Effective mass along ∇y from the ground state's density, in an oblique lattice with plane group p1

In the infinite continuum, H = −∇² + (∇²√ρ)/√ρ has ground state √ρ, where

ρ = 1 + 0.2 C₁ + 0.25 C₂ − 0.4 C₃
C₁ = sin x
C₂ = sin y
C₃ = sin(x − y)

The coordinates are the phases of the reciprocal basis vectors, in which ∇² = ∂x² + 0.5∂x∂y + 2∂y². For small k along ∇y the lowest band is φ|k|². Bound φ = m/m*, which is also a mean-field condensate's superfluid fraction at this density.

Bounds are rounded outwards (lower ones down, upper ones up). Percentages come from the printed numbers.

For periodic u, the state √ρ exp(iκ(y + u)) has energy κ²J, where J = ⟨ρ|∇(y + u)|²⟩ is a mean over the cell. The best u is exact to order κ², so φ = min J/2. Subdividing the cell proves 0.25 ≤ ρ ≤ 1.75, so φ ≥ 0.25. By Cauchy–Schwarz, any conserved current also gives a lower bound. A uniform one gives φ ≥ 1/⟨1/ρ⟩ ≥ 0.83. At fixed y, ρ averages to 1 + 0.25 sin y, so the best u(y) gives the harmonic mean of that, φ ≤ 0.969.

Any u has a residual r = ∇·ρ∇(y + u), and correcting it would lower J by exactly ⟨r (−∇·ρ∇)⁻¹ r⟩. Replacing ρ there by its extremes puts the minimum between J − R/0.25 and J − R/1.75, where R = ⟨r (−∇²)⁻¹ r⟩. These twelve waves are needed, with −∇²f = tf:

wave | t | mean square
f₁ = cos x | 1 | 1/2
f₂ = cos y | 2 | 1/2
f₃ = cos(x − y) | 2.5 | 1/2
f₄ = sin x | 1 | 1/2
f₅ = sin y | 2 | 1/2
f₆ = sin(x − y) | 2.5 | 1/2
f₇ = sin(x + y) | 3.5 | 1/2
f₈ = sin 2x | 4 | 1/2
f₉ = sin(2x − y) | 5 | 1/2
f₁₀ = sin(x − 2y) | 8 | 1/2
f₁₁ = sin 2y | 8 | 1/2
f₁₂ = sin(2x − 2y) | 10 | 1/2

∇y·∇C₁ = 0.25 f₁, ∇y·∇C₂ = 2 f₂ and ∇y·∇C₃ = −1.75 f₃. So u = 0 has r = 0.05 f₁ + 0.5 f₂ + 0.7 f₃ and R = 0.05²×(1/2)/1 + 0.5²×(1/2)/2 + 0.7²×(1/2)/2.5 ≈ 0.1618, giving 0.676 ≤ φ ≤ 0.954, which gains nothing from below. Next vary u in f₁, f₂ and f₃.

−∇·(C₁∇f₁) = f₈
−∇·(C₂∇f₁) = −(3/8) f₆ + (5/8) f₇
−∇·(C₃∇f₁) = −(1/8) f₅ + (7/8) f₉
−∇·(C₁∇f₂) = (7/8) f₆ + (9/8) f₇
−∇·(C₂∇f₂) = 2 f₁₁
−∇·(C₃∇f₂) = (1/8) f₄ + (15/8) f₁₀
−∇·(C₁∇f₃) = (7/8) f₅ + (13/8) f₉
−∇·(C₂∇f₃) = (3/8) f₄ − (17/8) f₁₀
−∇·(C₃∇f₃) = (5/2) f₁₂

With coefficients c₁, c₂ and c₃, J = 2 − 0.05 c₁ − 0.5 c₂ − 0.7 c₃ + 0.5 c₁² + c₂² + 1.25 c₃². Near its minimum, u = 0.05 f₁ + 0.25 f₂ + 0.28 f₃ has J ≈ 1.8383 and
r = −0.01375 f₄ − 0.0515 f₅ − 0.0390625 f₆ − 0.0640625 f₇ − 0.01 f₈ − 0.0735 f₉ + 0.33625 f₁₀ − 0.125 f₁₁ + 0.28 f₁₂.
Then R ≈ 0.0142 (its largest parts being 50% from f₁₀, 28% from f₁₂ and 6.9% from f₁₁), so 0.890 ≤ φ ≤ 0.916. The best u has the symmetry of ∇y·∇ρ, and all such waves up to a cutoff give:

symmetrized waves in u | J/2 ≤ | φ ≥ | φ ≤ | width/(1 − φ) | time
6 with t ≤ 2.5 | 0.919 | 0.891 | 0.915 | 27% | 0.8 ms
18 with t ≤ 8 | 0.9135 | 0.9027 | 0.9120 | 10% | 0.6 ms
42 with t ≤ 19 | 0.91022 | 0.90933 | 0.91009 | 0.84% | 11 ms
94 with t ≤ 40 | 0.909921 | 0.909862 | 0.909913 | 0.057% | 2 ms
212 with t ≤ 95 | 0.9098999 | 0.9098986 | 0.9098997 | 0.0012% | 11 ms

So 1.0990222 ≤ m*/m ≤ 1.0990236. Second order in ρ − 1 gives 1 − 0.1618/2, which is provably too high, by about 10% of 1 − φ. Along ∇x, φ lies in [0.9577, 0.9578], so that direction is lighter.

Changing the modulation gives:

ρ | second order | certified φ
1 + 0.1 C₁ + 0.125 C₂ − 0.2 C₃ | 0.9798 | [0.9793, 0.9794]
1 + 0.25 C₂ − 0.4 C₃ | 0.9198 | [0.9123, 0.9124]
1 + 0.2 C₁ − 0.4 C₃ | 0.9504 | [0.9473, 0.9474]
1 + 0.2 C₁ + 0.25 C₂ | 0.9681 | [0.9671, 0.9672]